Ground-state bootstrap of a soft mode with two components

On the whole of ℝ², with ħ = 1, H = ½(p_x² + p_y²) + V and
  V = 0.25(x² + y²) + 0.5(x² + y²)² − x²y² + 0.25x − 2xy.
Bound the ground energy E₀ on both sides.

Bounds, including derived ones, are rounded outwards (lower ones down, upper ones up). Widths, growth factors and percentages come from the printed numbers, and keep two significant digits.

Expanded, V = 0.5x⁴ + 0.5y⁴ + 0.25x² − 2xy + 0.25y² + 0.25x. The partial derivatives of V are
  V_x = 2x³ + 0.5x − 2y + 0.25
  V_y = 2y³ − 2x + 0.5y
Stationarity, ⟨[H, O]⟩ = 0, gives
  O = xp_x: ⟨p_x²⟩ = 2⟨x⁴⟩ + 0.5⟨x²⟩ − 2⟨xy⟩ + 0.25⟨x⟩
  O = yp_y: ⟨p_y²⟩ = 2⟨y⁴⟩ − 2⟨xy⟩ + 0.5⟨y²⟩
  O = p_x: 2⟨x³⟩ + 0.5⟨x⟩ − 2⟨y⟩ + 0.25 = 0
  O = p_y: 2⟨y³⟩ − 2⟨x⟩ + 0.5⟨y⟩ = 0
So E₀ = ⟨ε⟩, with ε = 1.5x⁴ + 1.5y⁴ + 0.5x² − 4xy + 0.5y² + 0.375x.

Every state has ⟨O†O⟩ ≥ 0, and the ground state also has ⟨O†[H, O]⟩ ≥ 0, as O cannot lower its energy. For O = ∂_x + W, with a polynomial W, these are ⟨P⟩ ≥ 0 and ⟨N⟩ ≥ 0, where
  P = xV_x + W² − W_x, N = ½V_xx − 2WV_x + 0.5|∇W|², and likewise in the other variables.

From below:
  O = ∂_x + 0.2 + 1.2x − 0.8y − 0.2x²: P₁ = 2.04x⁴ − 0.48x³ + 0.32x²y + 1.86x² − 3.92xy + 0.64y² + 1.13x − 0.32y − 1.16
  O = ∂_y + 0.1 − 0.8x + 1.2y − 0.1x² − 0.1y²: P₂ = 0.01x⁴ + 0.02x²y² + 2.01y⁴ + 0.16x³ − 0.24x²y + 0.16xy² − 0.24y³ + 0.62x² − 3.92xy + 1.92y² − 0.16x + 0.44y − 1.19
  ε − 0.5P₁ − 0.5P₂ = 0.475x⁴ − 0.01x²y² + 0.495y⁴ + 0.16x³ − 0.04x²y − 0.08xy² + 0.12y³ − 0.74x² − 0.08xy − 0.78y² − 0.11x − 0.06y + 1.175
This equals 0.45 + vᵀGv, where the positive pivots of G's Gaussian elimination show that it is a sum of squares:
  v = (y², x², y, x, 1), G = [0.495, −0.005, 0.06, −0.04, −0.41; −0.005, 0.475, −0.02, 0.08, −0.41; 0.06, −0.02, 0.04, −0.04, −0.03; −0.04, 0.08, −0.04, 0.08, −0.055; −0.41, −0.41, −0.03, −0.055, 0.725], pivots ≈ 0.50, 0.47, 0.032, 0.032, 0.016
Hence E₀ ≥ 0.45.

From above:
  O = ∂_x + 2.4x − 0.2y: N₃ = −9.6x⁴ + 0.8x³y + 0.6x² + 9.8xy − 0.8y² − 1.2x + 0.1y + 3.15
  O = ∂_y − 0.2x + 2.4y: N₄ = 0.8xy³ − 9.6y⁴ − 0.8x² + 9.8xy + 0.6y² + 3.15
  −ε − 0.19N₃ − 0.19N₄ + 0.09V_x + 0.06V_y = 0.324x⁴ − 0.152x³y − 0.152xy³ + 0.324y⁴ + 0.18x³ + 0.12y³ − 0.462x² + 0.276xy − 0.462y² − 0.222x − 0.169y − 1.1745
This equals −1.63 + vᵀGv:
  v = (y², xy, x², y, x, 1), G = [0.324, −0.076, −0.028, 0.06, 0.0306, −0.247; −0.076, 0.056, −0.076, −0.0306, −0.0342, 0.125; −0.028, −0.076, 0.324, 0.0342, 0.09, −0.255; 0.06, −0.0306, 0.0342, 0.032, 0.013, −0.0845; 0.0306, −0.0342, 0.09, 0.013, 0.048, −0.111; −0.247, 0.125, −0.255, −0.0845, −0.111, 0.4555], pivots ≈ 0.32, 0.038, 0.14, 0.014, 0.016, 0.018
Hence E₀ ≤ 1.63.

Give weight 1 to x and y and weight 2 to each momentum. Both conditions, for all O up to a total weight, and stationarity, for products of two such O, form a semidefinite program in the moments. Its least and greatest ⟨H⟩ bound E₀, and its duals are checked exactly. The width between the bounds is relative to the zero-point energy, E₀ − min V ≈ 1.82.

constraints | free moments | lower | upper | width | seconds
⟨V⟩ with position moments only | 14 | −0.7861 | none | — | 0.02
weight 2, without ⟨O†[H, O]⟩ ≥ 0 | 11 | 0.52 | none | — | 0.02
weight 2 (8 operators) | 17 | 0.52 | 1.52 | 0.55 | 0.04
weight 3 (16 operators) | 35 | 1.0240 | 1.119 | 0.052 | 0.1
weight 4 (30 operators) | 52 | 1.03283 | 1.0355 | 0.0015 | 0.5
weight 5 (50 operators) | 85 | 1.03293721 | 1.032948 | 5.9×10⁻⁶ | 2
weight 6 (80 operators) | 115 | 1.03293758 | 1.03293760 | 1.1×10⁻⁸ | 11

Trial states give E₀ ≤ 1.19 (Hartree product) and E₀ ≤ 1.03293759 (44 oscillator states a variable). The bootstrap's upper bound passes the first at weight 3.

With constraints left out at weight 4, each bound's distance from the opposite end of the best interval, [1.03293758, 1.03293759], grows by the factor in brackets:

restriction | lower | upper
momenta appear in no product | 1.016 (×160) | 1.38 (×140)
no product of two momenta | 1.03232 (×5.7) | 1.0377 (×1.9)
no O above weight 2 mixes variables | 1.0317 (×12) | 1.052 (×7.4)
⟨O†[H, O]⟩ ≥ 0 only to weight 3, stationarity kept | 1.0249 (×75) | 1.119 (×34)
⟨O†O⟩ only to weight 3 | 1.0293 (×34) | 1.076 (×17)

The same constraints bound other means. The further columns are uncertified.

mean of | certified at weight 4 | a loose optimum at weight 2, without ⟨O†[H, O]⟩ ≥ 0 | Hartree product state
x | [−0.2313, −0.2238] | −0.054 | −0.35
y | [−0.1792, −0.1716] | −0.020 | −0.30
x² | [0.4623, 0.4658] | 0.81 | 0.43
y² | [0.4465, 0.4496] | 0.81 | 0.40
xy | [0.2255, 0.2292] | 0.57 | 0.10
x⁴ | [0.5370, 0.5420] | 0.67 | 0.46
p_x² | [0.7977, 0.8013] | 0.60 | 0.84

The variance of x is at least 0.408, so the dipole sum rule makes its polarizability at least 4 × 0.408² ≥ 0.665. A Gaussian with variances 0.3 and 0.3, centred at (−0.3, −0.25), gives E₀ ≤ 1.210, above the best upper bound by 9.7% of the zero-point energy. The harmonic approximation min V + ½Σω, with min V ≈ −0.786 and ω ≈ 1.84, 2.72, gives 1.494, which is provably too high.